Bounds on the spin states of a linear trimer of face-sharing t₂g ions with three electrons

The cluster has nine orbitals and three electrons, with model parameters in eV:
- ions A, B and C: orbitals a, e and e′ at ε = 0, with e and e′ raised by 0.5; U = 5, J = 0.8
Each atom has Σ εᵢnᵢ + U Σ nᵢ↑nᵢ↓, plus Kanamori's (U − 5J/2)nᵢnⱼ − 2J Sᵢ·Sⱼ + J(c†ᵢ↑c†ᵢ↓cⱼ↓cⱼ↑ + h.c.) for each pair of its orbitals. The hopping −t Σσ (c†ᵢσ cⱼσ + h.c.) has t = 0.4 for A(a)–B(a) and B(a)–C(a); t = −0.1 for A(e)–B(e), A(e′)–B(e′), B(e)–C(e) and B(e′)–C(e′).

E(S) is this finite model's lowest energy with total spin S. Which spin is lowest, and how much of the Hilbert space does a proof need?

Bounds are rounded outwards (lower ones down, upper ones up, after a tiny safety margin that can shift even round values). Unless stated otherwise, differences and percentages come from the printed numbers, and those marked ≤ are rounded up.

Write n(s) for an atom with n electrons and spin s. The atomic multiplets used below are
- A, B and C: 0(0) at 0; 1(1/2) at 0 and 0.5; 2(1) at 3.1; 2(0) at 4.454, 4.7 and 7.346; 3(1/2) at 12.8

Sort the states of spin S into classes by the multiplet on each atom, merging classes that differ by a symmetry of the bond pattern. If a state's parts have lengths xₖ, then ⟨H⟩ ≥ Σ fₖxₖ² − 2Σ τₖₗxₖxₗ, where fₖ is class k's atomic energy and τₖₗ, for l < k, is the norm of the hopping between two classes. So this comparison matrix's lowest eigenvalue bounds E(S) from below. H also conserves the parity of the electron count in each of {A(a), B(a), C(a)}, {A(e), B(e), C(e)} and {A(e′), B(e′), C(e′)}, so each parity sector can have its own matrix, and E(S) is at least the least of their bounds. Numerically a lowest state lies in (odd, even, even) for S = 1/2 and 3/2. There the matrix has 22 classes for S = 1/2 and six classes for S = 3/2, of which the table lists the main ones.

class | A B C | f | τ to earlier rows, S = 1/2 | τ to earlier rows, S = 3/2 | x² at the bound, S = 1/2 | true weight
1 | 1(1/2) 1(1/2) 1(1/2) | 0 | – | – | 0.960 | 0.960
2 | 1(1/2) 1(1/2) 1(1/2) | 0.5 + 0.5 = 1 | – | – | <10⁻⁵ | <10⁻⁵
3 | 1(1/2) 1(1/2) 1(1/2) | 0.5 + 0.5 = 1 | – | – | 0.0006 | 0.00003
4 | 1(1/2) 2(1) 0(0) | 3.6 | 0.122 to 2, 0.400 to 3 | 0.141 to 2, 0.400 to 3 | 0.00001 | <10⁻⁵
5 | 2(1) 1(1/2) 0(0) | 3.6 | 0.200 to 4 | 0.400 to 4 | 0.00001 | <10⁻⁵
6 | 1(1/2) 2(0) 0(0) | 4.454 | 0.624 to 1, 0.0614 to 3, 0.0532 to 5 | no such state | 0.018 | 0.018
7 | 2(0) 0(0) 1(1/2) | 4.454 | 0.624 to 1, 0.0614 to 3 | no such state | 0.018 | 0.018
8 | 2(0) 1(1/2) 0(0) | 4.454 | 0.0532 to 4, 0.325 to 6, 0.400 to 7 | no such state | 0.0005 | 0.0005
9 | 1(1/2) 2(0) 0(0) | 5.2 | 0.122 to 2, 0.400 to 3, 0.346 to 5, 0.0307 to 8 | no such state | <10⁻⁵ | <10⁻⁵
10 | 2(0) 1(1/2) 0(0) | 5.2 | 0.346 to 4, 0.0307 to 6, 0.200 to 9 | no such state | <10⁻⁵ | <10⁻⁵
11 | 1(1/2) 2(0) 0(0) | 7.346 | 0.301 to 1, 0.127 to 3, 0.110 to 5, 0.157 to 8, 0.0637 to 10 | no such state | 0.002 | 0.002
12 | 2(0) 0(0) 1(1/2) | 7.346 | 0.301 to 1, 0.127 to 3 | no such state | 0.001 | 0.001
13 | 2(0) 1(1/2) 0(0) | 7.346 | 0.110 to 4, 0.157 to 6, 0.0637 to 9, 0.0755 to 11, 0.400 to 12 | no such state | 0.00003 | 0.00003
14 | 0(0) 3(1/2) 0(0) | 12.8 | 0.173 to 4, 0.246 to 6, 0.100 to 9, 0.510 to 11 | no such state | 0.00002 | <10⁻⁵
the rest | … | … | … | … | <0.0001 | <0.0001

With their entries unrounded, the whole matrices' lowest eigenvalues are at least −0.1951 and −0.0001. Next, keep all states below a cut in f. Alone they give an upper bound. Keeping their coupling to the rest, whose own block is replaced by floors from its comparison matrix, gives a lower bound. For S = 1/2 the cuts keep 14, 54, 198 and 216 of 240 states. The last row is a verified diagonalization, and the others took 0.5 s in all.

method | E(1/2) | E(3/2)
classes by charge alone | ≥ −0.301 | ≥ −0.208
classes by multiplet | ≥ −0.196 | ≥ −0.001
classes by multiplet and parity | ≥ −0.196 | ≥ −0.001
cut at 1 eV | [−0.196, 0.001] | [−0.001, 0.001]
cut at 3 eV | [−0.196, 0.001] | [−0.001, 0.001]
cut at 6 eV | [−0.195, −0.170] | [−0.001, 0.001]
cut at 10 eV | [−0.195, −0.194] | [−0.001, 0.001]
all states | [−0.1942, −0.1941] | [−0.0001, 0.0001]

For S = 1/2 the multiplet bound in the sector shown misses the last row's upper end by 0.001 eV, or 0.52% of |E(1/2)|, which measures the gain from hopping. Making the true state's couplings between classes all negative accounts for 71% of the unrounded slack; that part is interference around loops of classes. The ground state is a doublet, and the quartet is 194.0 to 194.3 meV higher. Given its upper bound, the rows down to classes by multiplet already exclude the other spin shown.

With every hopping scaled, the bound by multiplet and parity and a numerical eigenvector give these brackets.

factor | E(1/2) | E(3/2) | width/|E(1/2)|
0.25 | [−0.01246, −0.01244] | [−0.00001, 0.00001] | ≤0.17%
0.5 | [−0.04960, −0.04953] | [−0.00001, 0.00001] | 0.14%
1.5 | [−0.4274, −0.4232] | [−0.00001, 0.00001] | 0.99%
2 | [−0.734, −0.722] | [−0.02543, −0.02542] | 1.7%